Size consistency of a 2-RDM bound: one Si–S π bond of silanethione with its Si–H4 bond stretched to 2.60 Å, far from a copy

A. Silanethione (H₂SSi, SMILES S=[SiH2]), with its Si–H4 bond stretched from 1.45 to 2.60 Å. Bond lengths in Å: S–Si 1.98. We keep 2 electrons in 2 localized RHF/6-31G* orbitals, and freeze the other 30. Filled in the mean field: 1 = π(S–Si). Empty: 2 = π*(S–Si).

B is a copy of A, with orbitals 3 and 4.

H = Σ h_pq E_pq + ½ Σ (pq|rs)(E_pq E_rs − δ_qr E_ps), where E_pq = a_p†a_q + b_p†b_q, and a and b annihilate up and down electrons. Our bounds are for this finite model, defined by these rounded integrals, with h_pq = h_qp, (pq|rs) = (qp|rs) = (rs|pq) and all others zero. All energies are in millihartree.
h11 = −780, h22 = −505, h33 = −780, h44 = −505, h12 = −60, h34 = −60
(11|11) = 388, (11|22) = 301, (22|22) = 335, (33|33) = 388, (33|44) = 301, (44|44) = 335
(12|12) = 71, (34|34) = 71
(11|12) = 60, (22|12) = −23, (33|34) = 60, (44|34) = −23

A and B are so far apart that they don't interact, but we treat them as one system, with one electron added, so N = 5. Does the error of a lower bound add over the two, and how cheaply can we bound the energy E of the lowest doublet to within 0.5, using no density matrix that covers a whole molecule? The variational 2-RDM (two-electron reduced density matrix) lower bound, or bootstrap, is a semidefinite program. Its unknowns are the one- and two-body moments (expectation values), and it minimizes ⟨H⟩ under conditions that the true state meets. The moments that it finds, the minimizer, need not be those of any state. They can be taken real, and averaged over spin rotations, the changes of orbitals' signs that leave H unchanged and a common phase of A's orbitals. For an open shell, averaging over rotations makes the program smaller but the bound weaker. We start with the sum rules ⟨N⟩ = 5, ⟨E_pq N⟩ = 5⟨E_pq⟩ and ⟨S²⟩ = ¾, and with ⟨O†O⟩ ≥ 0 for every O that removes two electrons (the P condition), adds two (Q) or moves one (G). At each step we try further conditions, going on to larger ones, up to a limit, if none gains much. We shortlist them by their results, and from that list keep the cheapest that meets the target, or else the cheapest that gains at least half as much as the best.

For orbital 1, say, α1 = a1†a1, β1 = b1†b1, α1′ = 1 − α1, n1 = E11, m1 = 2 − n1, q1 = n1 − 1, S1 is its spin, and z1 and s1 project on zero and single occupation. A configuration lists the number of electrons in each orbital. The upper bound comes from a trial state, here an equal mixture of the two degenerate lowest doublet eigenvectors, at −2331.39. Its main configurations, with their weights rounded down, are 2120 48.0%, 2021 48.0%, 0221 1.1%, 2102 1.1%, 1220 0.50%, 2012 0.50%. Numbers are computed in floating point unless they are called proved. Proved bounds are rounded outwards. Unproved energies and gains can be off by 1 in their last digit, as we round them so that they add up. Working uses the printed numbers, an expectation value given without working uses the unrounded moments, and a 0 may be a small number rounded.

The best way to share the electrons is A with 2 electrons and spin 0, at −1183.03, and B with 3 electrons and spin ½, at −1148.36, or the reverse. On each alone, P, Q and G leave gaps of 0.00 and 0.00, which add up to 0.00. H has no terms that link A and B, so equally good minimizers can differ in the moments that do, and a difference or violation there may cost no energy.

Step 1. P, Q and G give −2357.15, which leaves a gap of 25.76. We show a few of the moments, rounded, in units of 10⁻³. We mostly pick ones that differ a lot from the trial state's, or that a test below depends on.
moment | meaning | trial state | minimizer
m1 | holes in π(S–Si) of A | 31 | 150
m3 | holes in π(S–Si) of B | 31 | 150
s4 | π*(S–Si) of B singly occupied | 497 | 628
m3q4 | holes in π(S–Si) of B times excess electrons in π*(S–Si) of B | 29 | 148
S2·S4 | spin correlation of π*(S–Si) of A and π*(S–Si) of B | 0 | −142
E21² | a pair from π(S–Si) of A to π*(S–Si) of A | −151 | −171
E43² | a pair from π(S–Si) of B to π*(S–Si) of B | −151 | −171
Against the trial state, the minimizer changes the terms of H that move no electrons by −24.2. Among the others, it saves most on moving a pair from π(S–Si) of A to π*(S–Si) of A (−1.5), then a pair from π(S–Si) of B to π*(S–Si) of B (−1.5).

From the trial state to the minimizer, A's mean number of electrons goes 2.5000 → 2.5000, its variance 0.2500 → 0.0168 and its squared spin 0.3750 → 0.5499. A's energy changes by −12.88, and B's by −12.88.

At each step we separately build a bound on each molecule's own energy, and may reserve a numbered test for one of them, even if other kinds of test promise more. To find the other numbered tests, we scan thousands of simple inequalities at the minimizer, and pick a few that it breaks, favouring short ones with a large estimated gain.

(1) X = m3 − q4, or 3 less the electrons in molecule B, takes integer values, so X² ≥ X.
⟨X⟩ = ⟨m3 − q4⟩ = 150 − (−350) = 500
⟨X²⟩ = ⟨1 + m3 + 2 z3 − s4 − 2 m3q4⟩ = 1000 + 150 + 2(20) − 628 − 2(148) = 266
⟨½X(X − 1)⟩ = ½(266) − ½(500) = −117, which is impossible. The trial state gives 0.

Erdahl's T1 condition is ⟨O†O + OO†⟩ ≥ 0 for any sum O of products of three annihilators. The three-body terms cancel.
(2) This tests a diagonal element of T1 on molecule B, with u = a3a4b4, writing (u,v) for ⟨u†v + vu†⟩.
(u,u) = ⟨α3α4β4 + α3′α4′β4′⟩ = ⟨½ + ½ q4 − ½ s4 − ½ m3q4⟩ = 500 + ½(−350) − ½(628) − ½(148) = −63, which is impossible. The trial state gives 2.6.

(3) Let F be the part of H on molecule B.
Diagonalizing it for each number of electrons and spin that can occur there, and rounding down to eighths, shows that F is at least: (0, 0) 0, (1, ½) −792.625, (2, 0) −1183.125, (2, 1) −1055, (3, ½) −1148.375, (4, 0) −785.
With X = n3 + n4 − 2, it follows that F ≥ L = −1183.375 + 35 X. This is a subsystem constraint.
As plain numbers, the minimizer has ⟨F⟩ = −1178.58 and ⟨X⟩ = 0.5, so ⟨F − L⟩ = −1178.58 + 1183.375 − 35(0.5) = −12.705, which is impossible. The trial state gives 0.18.

T2 is like T1, but for products of a creator followed by two annihilators. Braces limit O to some orbitals. Three sets in braces give the orbitals for each of O's three factors. Doublet or quartet limits O to that spin.
A condition's cost is its number of Lagrange multipliers: one for an equation or inequality, and r(r + 1)/2 for each spin block with r rows, which makes 424 for P, Q and G. Its least eigenvalue is that of its matrix at the current minimizer, in the moments' units, with a row for each distinct product of operators. Its gain is the rise in the bound when we add it and solve again.
We usually include T1 or T2 on one whole molecule, drawn at random. To search for good orbitals for another condition, we estimate the gains of many choices, solve with up to three of the most promising, and list the best. Other candidates may just take the orbitals of a numbered test. In all we solve with 11 conditions, and list 9.
condition | cost | least eigenvalue | gain
(3) alone | 1 | – | 12.51
T1 on {3}{4}{4} | 1 | −63 | 18.08
(1) alone | 1 | – | 25.11
T1 on {3,4} | 3 | −64 | 24.60
quartet T2 on {1,2} | 3 | 53 | 0.00
(1) for every choice of orbitals | 6 | – | 25.11
quartet T1 | 10 | 16 | 0.00
(2) for every choice of orbitals | 12 | – | 23.10
T2 on {1,2} | 39 | 53 | 0.00
We keep (1) alone, and the gap falls to 0.65.

Step 2. The unit is now 10⁻⁴.
moment | meaning | trial state | minimizer
s4 | π*(S–Si) of B singly occupied | 4970 | 5100
z3 | π(S–Si) of B empty | 117 | 134
m1q4 | holes in π(S–Si) of A times excess electrons in π*(S–Si) of B | −47 | 110
S2·S4 | spin correlation of π*(S–Si) of A and π*(S–Si) of B | 0 | −57
E21² | a pair from π(S–Si) of A to π*(S–Si) of A | −1510 | −1599

A's mean number of electrons goes 2.5000 → 2.5000, its variance 0.2500 → 0.2500 and its squared spin 0.3750 → 0.3881. A's energy changes by −0.323, and B's by −0.323.

T2′ extends T2 by letting each of its two squares add its own single annihilators, on any of the same orbitals, to O.
(4) This tests the amplitude for moving an electron from π(S–Si) of B to π*(S–Si) of B with the T2′ operators u = b3†a3b4, v = α4a3 and w = β4′a3.
(u,u) = ⟨α3β3′β4 + α3′β3β4′⟩ = ⟨½ m3 − z3 − ⅔ S3·S4⟩ = 36
(v,v) = ⟨α3α4 + α3′α4⟩ = ⟨½ + ½ q4⟩ = 2670
(w,w) = ⟨α3β4′ + α3′β4′⟩ = ⟨½ − ½ q4⟩ = 7330
(u,v) = ⟨−b4†b3α4⟩ = ⟨−½ E43n4⟩ = −262
(u,w) = ⟨−b4†b3 + b4†b3α3′⟩ = ⟨−½ E43 + ½ E43m3⟩ = 0
(v,w) = ⟨α4 − α4β4⟩ = ⟨½ s4⟩ = 2550
For O = 19u + 3v − w, (O,O) = 361(36) + 9(2670) + 7330 + 114(−262) − 38(0) − 6(2550) = −812, which is impossible. The trial state gives 1507.

(5) An odd number of electrons in π(S–Si) of A and π(S–Si) of B leaves a net spin. With Y = m1 + m3 − 2 q4 − 1 and T = S1 + S3, Y + 2Tz is odd, so its square is at least 1, and averaging over rotations gives 3Y² + 4T² ≥ 3.
⟨Y²⟩ = ⟨5 − m1 − m3 + 4 q4 + 2 z1 + 2 z3 − 4 s4 + 2 m1m3 − 4 m1q4 − 4 m3q4⟩ = 50000 − 340 − 340 + 4(−4660) + 2(134) + 2(134) − 4(5100) + 2(97) − 4(110) − 4(254) = 9554
⟨T²⟩ = ⟨¾ s1 + ¾ s3 + 2 S1·S3⟩ = ¾(73) + ¾(73) + 2(−3) = 103.5
⟨3Y² + 4T² − 3⟩ = 3(9554) + 4(103.5) − 30000 = −924, which is impossible. The trial state gives 1216. Mixing in 924/2140 ≈ 43% of the trial state would repair it, so alone it can close at most that much of the gap.

(6) Let F be the part of H on molecule B.
Diagonalizing it for each number of electrons and spin that can occur there shows that F is at least: (0, 0) 0, (1, ½) −792.625, (2, 0) −1183.125, (2, 1) −1055, (3, ½) −1148.375, (4, 0) −785.
With X = n3 + n4 − 2 and T = S3 + S4, it follows that F ≥ L = −1183.625 − 178 X + 165 X² + 64 T².
As plain numbers, the minimizer has ⟨F⟩ = −1166.02, ⟨X⟩ = 0.5, ⟨X²⟩ = 0.5 and ⟨T²⟩ = 0.3881, so ⟨F − L⟩ = −1166.02 + 1183.625 + 178(0.5) − 165(0.5) − 64(0.3881) ≈ −0.73, which is impossible. The trial state gives 0.43. So alone it can close at most 0.73/1.16 ≈ 63% of the gap.

The Brillouin conditions are ⟨[H, E_pq]⟩ = 0, which holds in any eigenstate.
We solve with 15 conditions, and list 11.
condition | cost | least eigenvalue | gain
(5) alone | 1 | – | 0.03
quartet T1 on {1,2,3} | 1 | 2420 | 0.00
(6) alone | 1 | – | 0.20
quartet T2 on {1,2} | 3 | 17 | 0.00
T1 on {3,4} | 3 | −27 | 0.33
(1) for every choice of orbitals | 6 | – | 0.00
(4) with any coefficients | 6 | −2.5 | 0.03
Brillouin conditions | 6 | – | 0.00
(5) for every choice of orbitals | 12 | – | 0.03
(4) for every choice of orbitals | 12 | – | 0.04
T2 on {1,2} | 39 | −17 | 0.20
The last addition has cut the gain of (1) for every choice of orbitals from 25.11 to 0.00. We keep (6) alone, and the gap falls to 0.45.

We can ask that a few orbitals have a positive reduced density matrix, with only the electron numbers and spins that the other orbitals can complete. Its higher moments are new unknowns, shared with any other condition on those orbitals.
In place of our additions, the density matrices of {1,2} and {3,4} would treat each molecule exactly, cost 28 and leave 0.00. Since H conserves A's number of electrons, we could also fix it with further sum rules, and take the least of the bounds for all possible numbers. For those nearest the trial state's, P, Q and G alone then give −1577.52 for 1, −2331.39 for 2, −2331.39 for 3 and −1577.52 for 4.

Our two additions cost 2, and meet the target. Leaving out each addition in turn would lose 25.31 and 0.20. For comparison, P, Q and G would leave 0.00 with all of T1 at a cost of 220, or 25.27 with all of T2′ at a cost of 2928.

For the member of the multiplet with Sz = S, which S₊ annihilates, instead of the average over rotations, P, Q and G alone would cost 1156 and leave an energy gap of 9.94.

For the conditions that we kept, the Lagrange multipliers write H as a constant plus terms with nonnegative expectation values (a sum-of-squares certificate, too long to print). Rounding them and the trial state, checking in exact arithmetic and rounding the result outwards proves −2331.85 ≤ E ≤ −2331.38.
Evaluating the certificate in the trial state shows where the remaining gap is, rounded so as to add up: 0.30 in P, 0.02 in Q and 0.13 in (6). The other conditions have under 0.01 each.